A particle in a wavy disc with the harmonics 1, 2 and 4

A hard wall follows (ρ cos t, ρ sin t), with ρ = 1 + 0.2 cos t + 0.1 cos 2t + 0.1 cos 4t. Bound the lowest eigenvalue λ of the continuum −∇² inside.

Bounds, including those on the sums u and v, are rounded outwards (lower ones down, upper ones up). Percentages come from the printed bounds.

The area is 1.03π, so Faber–Krahn gives λ ≥ 5.614. In polar coordinates, these two sums solve −∇²ψ = k²ψ exactly, for k = 2.39 and 2.48:

u = J₀(2.39r) + 0.45 J₁(2.39r) cos θ + 0.31 J₂(2.39r) cos 2θ − 0.33 J₃(2.39r) cos 3θ + 2.6 J₄(2.39r) cos 4θ − 3.4 J₅(2.39r) cos 5θ
v = J₀(2.48r) + 0.58 J₁(2.48r) cos θ + 0.25 J₂(2.48r) cos 2θ − 0.09 J₃(2.48r) cos 3θ + 2 J₄(2.48r) cos 4θ − 2.6 J₅(2.48r) cos 5θ

Along the part of the wall that symmetry doesn't repeat, with each term rounded to three decimals and left out if that gives zero:

t | r | u on the wall | v on the wall
0° | 1.400 | −0.354 + 0.091 + 0.147 − 0.121 + 0.471 − 0.229 = 0.005 | −0.376 + 0.086 + 0.116 − 0.034 + 0.400 − 0.203 = −0.011
15° | 1.330 | −0.314 + 0.117 + 0.130 − 0.079 + 0.204 − 0.048 = 0.010 | −0.344 + 0.124 + 0.104 − 0.023 + 0.174 − 0.043 = −0.008
30° | 1.173 | −0.187 + 0.159 + 0.074 − 0.139 + 0.095 = 0.002 | −0.228 + 0.187 + 0.060 − 0.120 + 0.085 = −0.016
45° | 1.041 | −0.043 + 0.159 + 0.050 − 0.189 + 0.046 = 0.023 | −0.089 + 0.195 + 0.015 − 0.164 + 0.041 = −0.002
60° | 1.000 | 0.008 + 0.118 − 0.067 + 0.065 − 0.082 − 0.027 = 0.015 | −0.038 + 0.146 − 0.055 + 0.019 − 0.072 − 0.024 = −0.024
75° | 1.015 | −0.011 + 0.060 − 0.117 + 0.047 + 0.087 − 0.056 = 0.010 | −0.057 + 0.074 − 0.097 + 0.014 + 0.076 − 0.051 = −0.041
90° | 1.000 | 0.008 − 0.133 + 0.165 = 0.040 | −0.038 − 0.111 + 0.144 = −0.005
105° | 0.912 | 0.122 − 0.065 − 0.105 − 0.037 + 0.060 + 0.034 = 0.009 | 0.077 − 0.082 − 0.088 − 0.011 + 0.052 + 0.031 = −0.021
120° | 0.800 | 0.275 − 0.131 − 0.052 − 0.038 − 0.038 + 0.010 = 0.026 | 0.233 − 0.168 − 0.044 − 0.011 − 0.033 + 0.009 = −0.014
135° | 0.759 | 0.332 − 0.185 − 0.023 − 0.062 − 0.011 = 0.051 | 0.293 − 0.239 − 0.007 − 0.055 − 0.010 = −0.018
150° | 0.827 | 0.238 − 0.225 + 0.054 − 0.042 − 0.020 = 0.005 | 0.195 − 0.288 + 0.045 − 0.037 − 0.018 = −0.103
165° | 0.943 | 0.080 − 0.238 + 0.109 + 0.040 + 0.067 + 0.011 = 0.069 | 0.034 − 0.298 + 0.091 + 0.012 + 0.059 + 0.010 = −0.092
180° | 1.000 | 0.008 − 0.235 + 0.133 + 0.065 + 0.165 + 0.054 = 0.190 | −0.038 − 0.291 + 0.111 + 0.019 + 0.144 + 0.049 = −0.006

A fine grid with a bound on the second derivative proves u ≥ 0.0011 and v ≤ −0.0014 on the whole wall. As v(0) = 1, a nodal domain of v lies inside, so λ ≤ 2.48² = 6.1504. If u were negative somewhere inside, that nodal domain would have the level 2.39², and so by Faber–Krahn an area of at least 1.012π. For r ≤ 0.15, |Jₘ(x)| ≤ (x/2)ᵐ/m! gives u ≥ J₀(0.3585) − 0.087 > 0. The remaining area 1.0075π is too small. So u is positive, and by Barta λ ≥ 2.39² = 5.7121. Linear programs for the coefficients, which must leave a margin for the gaps in the grid, give:

highest order | lower | upper | gap/upper | time
0 | 2.9 | 10.1 | 71% | 0.2 s
1 | 3.91 | 7.22 | 46% | 0.2 s
2 | 4.77 | 6.98 | 32% | 0.2 s
4 | 5.48 | 6.42 | 15% | 0.4 s
7 | 5.75 | 6.09 | 5.6% | 0.6 s
11 | 5.86 | 5.99 | 2.2% | 0.8 s
17 | 5.887 | 5.958 | 1.2% | 1.4 s

The best lower bound, 5.887, beats Faber–Krahn by 4.9%.